Au–H stretches of AuH₂⁻ with 2 quanta

In AuH₂⁻, take 2 Au–H bonds that share their Au atom, and no other motion. With Δrᵢ a bond's extension and Morse parameters a = 1.62 Å⁻¹, let xᵢ = aᵢΔrᵢ ∈ ℝ, pᵢ = −i∂/∂xᵢ and yᵢ = 1 − exp(−xᵢ). Masses, angles and B3LYP/def2-TZVPPD force constants, rounded, give in cm⁻¹

H = 44.1(p₁² + p₂²) − 0.45p₁p₂ + 18100(y₁² + y₂²) + 6480y₁y₂.

With eigenvalues E₀ ≤ E₁ ≤ … counted by multiplicity, enclose the cluster E₃ to E₅, in which the bonds share 2 quanta. All claims are about this model, not about experiment.

Bounds, including derived ones and the highest Ritz value, are rounded outwards (lower ones down, upper ones up), and the fraction paid for each cross term is rounded up. Percentages come from the printed numbers.

Uncoupled, the Morse levels are 1786.852(v + ½) − 44.1(v + ½)². In products of those states the cluster's diagonal energies are 5093.6 for |20⟩, |02⟩; 5197.6 for |11⟩. Moving one quantum gives elements such as ⟨20|H|11⟩ = 195.4; for harmonic bonds 1 and 2 with a single quantum it would be −0.225·20.26 + 3240/20.26 = 155.4, where 20.26 is √(18100/44.1). The eigenvalues of this block are the usual local-mode estimate, and are not bounds.

To count levels, pay for each cross term out of its two squares (2|ab| ≤ a² + b²). That leaves 0.994 of the pᵢ² terms and 0.82 of the yᵢ² terms, so H is at least a sum of Morse oscillators with levels 1613.202(v + ½) − 43.8354(v + ½)². It gives E₃ ≥ 4554.6, which is 286 too low. But it has just 6 states with at most 2 quanta, and the lowest of the others, |03⟩, proves E₆ ≥ 5904.8.

That is 468 above the highest Ritz value in those 6 products, 5436.70, so Temple's inequality, with that Ritz vector's variance, gives E₅ ≥ 5226.39. For the other levels it would divide by spacings inside the cluster. Lehmann's method needs only the outer gap: if (H − λ)(H − 5904.8) is negative on a j-dimensional space, then E_(6−j) > λ. The table gives the distance between Lehmann's and Ritz's bounds before rounding, for three levels and for the widest in the cluster, which is also given relative to the cluster's spread of 560.

quanta in the basis | functions | E₀ | E₃ | E₅ | widest | widest/spread | time
≤ 2 | 6 | 0.88 | 100 | 210 | 210 | 38% | 30 ms
≤ 4 | 15 | 0.018 | 15 | 53 | 53 | 9.5% | 20 ms
≤ 6 | 28 | 0.0010 | 1.3 | 0.48 | 1.3 | 0.23% | 30 ms
≤ 8 | 45 | 6.6×10⁻⁵ | 0.12 | 0.098 | 0.12 | 0.021% | 40 ms

The best enclosures are 1760.73524 ≤ E₀ ≤ 1760.73532 and the following. The last column is the Ritz state's weight on products with all quanta in one bond, uncertified.

level | enclosure | block's eigenvalue | which is | weight
E₃ | [4840.04, 4840.17] | 4868.65 | too high | 0.58
E₄ | [5051.791, 5051.856] | 5086.57 | too high | 0.98
E₅ | [5399.713, 5399.813] | 5429.69 | too high | 0.41

The same calculation encloses the lower clusters. The lowest 2 levels of a cluster span [288.23, 288.24] with 1 quantum and [211.62, 211.82] with 2. So for these Au–H bonds the span provably shrinks from 1 to 2 quanta.

Gaps and ratios use the printed bounds unless stated. Intermediate decimals and uncertified values are each rounded from full precision.